Temple's bound with a proved gap for a 14-site piece of the square lattice in the Hubbard model

The sites, with one orbital each, lie on a square grid:

 1   2   3   4
 5       6   7
 8   9  10  11
12  13  14

The 18 nearest-neighbour bonds are 1–2–3–4, 6–7, 8–9–10–11, 12–13–14, 1–5, 3–6, 4–7, 5–8, 6–10, 7–11, 8–12, 9–13 and 10–14. The Hamiltonian is H = −Σ tᵢⱼhᵢⱼ + U Σ nᵢ↑nᵢ↓, where hᵢⱼ = Σσ (c†ᵢσ cⱼσ + h.c.) hops along a bond. The hopping tᵢⱼ is 0.3 on the diagonals 2–5, 2–6, 3–7, 4–6, 5–9, 6–9, 6–11, 7–10, 8–13, 9–12, 9–14, 10–13 and 11–14, and 1 on the other bonds, with U = 6.

With three electrons and total spin 1/2, this finite lattice model has 910 multiplets, with energies E₀ ≤ E₁ ≤ …. We bound E₀ from both sides, using only products of the Hamiltonian with vectors.

Bounds are rounded outwards: lower ones (including Temple's ρ) down, and upper ones (the mean energies) up. Differences and percentages come from the printed numbers.

Temple's inequality says that a state with mean energy m and variance σ² gives E₀ ≥ m − σ²/(ρ − m), provided that m < ρ ≤ E₁. It follows from ⟨(H − E₀)(H − ρ)⟩ ≥ 0. A Ritz value for E₁ is an upper bound, so it can't serve as ρ. But the repulsion is positive, so no level Eⱼ falls as U grows, and at U = 0 all are known. The one-electron levels are −3.400, −2.536, −1.914, −1.030, −0.700, −0.115, 0.115, 0.648, 0.785, 1.075, 1.300, 1.672, 1.936 and 2.164. Listing their occupations from the lowest up, the free doublets begin:

level | occupations | energy
E₀ | 21 | −9.336
E₁ | 201 | −8.714
E₂ | 12 | −8.472
E₃–E₄ | 111 | −7.850
E₅ | 2001 | −7.830

The free E₁ gives ρ = −8.714, but at U = 6 the best trial state has m = −8.745091, which leaves little room. So start from E₂ ≥ −8.473 and raise U in steps, with the start and the steps planned from the numerical low spectrum up to the final U. Eⱼ ≥ x means that at most j levels lie below x, so finding i of them in a window under x leaves at most j − i below the window, there and at all larger U. Residuals verify each value to 10⁻⁴ (<0.01 s in all, without the planning).

U | known | eigenvalues found below that | conclusion
2.2 | E₂ ≥ −8.473 | −8.4753 | E₁ ≥ −8.476

So ρ = −8.476 is valid at U = 6. The trial states are Lanczos vectors grown from the free ground doublet, which has Σ⟨nᵢ↑nᵢ↓⟩ = 0.00004 + 2×0.00079 + 2×0.00938 + 2×0.00481 + 2×0.03158 + 2×0.01954 + 0.03363 + 2×0.00721 = 0.18029, and so m ≈ −9.336 + 6×0.18029. The tridiagonal matrix begins with −8.25, 3.27, −2.41, −0.60, 0.60 on its diagonal and 2.31, 2.33, 3.14, 4.15 beside it. Lehmann's bound is Temple's for the vector of the same Krylov space that makes it highest. Widths are shares of the 0.491 that m gains in all.

Lanczos steps | m ≥ E₀ | σ² | ρ − m | Temple | width | Lehmann | width
0 | −8.254 | 5.32 | −0.222 | no bound | – | no bound | –
1 | −8.698 | 0.194 | 0.222 | −9.58 | 180% | −9.55 | 174%
2 | −8.731 | 0.0547 | 0.255 | −8.95 | 45% | −8.90 | 34%
3 | −8.7397 | 0.0223 | 0.2637 | −8.825 | 17% | −8.795 | 11%
4 | −8.7431 | 0.00719 | 0.2671 | −8.771 | 5.7% | −8.761 | 3.6%
6 | −8.74478 | 0.00126 | 0.26878 | −8.7495 | 0.96% | −8.7477 | 0.59%
8 | −8.745056 | 0.000163 | 0.269056 | −8.74567 | 0.13% | −8.74543 | 0.076%
10 | −8.745087 | 0.000022 | 0.269087 | −8.745169 | 0.017% | −8.745133 | 0.0094%
12 | −8.745091 | 0.0000035 | 0.269091 | −8.745105 | 0.0029% | −8.745099 | 0.0016%

Taking E₀ ≈ −8.745091, after two steps the upper bound is off by 0.014 and Temple's by 0.20. The inequality allows the admixed states to sit at ρ, 0.269 above E₀, while their typical excitation energy σ²/(m − E₀) is 0.0547/0.014 ≈ 3.9. The numerical E₁ ≈ −8.279 in place of ρ would narrow Temple's last bracket by a factor of 1.73. Temple's last bound is −8.745105, and Lehmann's best gives −8.745099 ≤ E₀ ≤ −8.745091. This doublet is nondegenerate, with the next at least 0.269091 higher.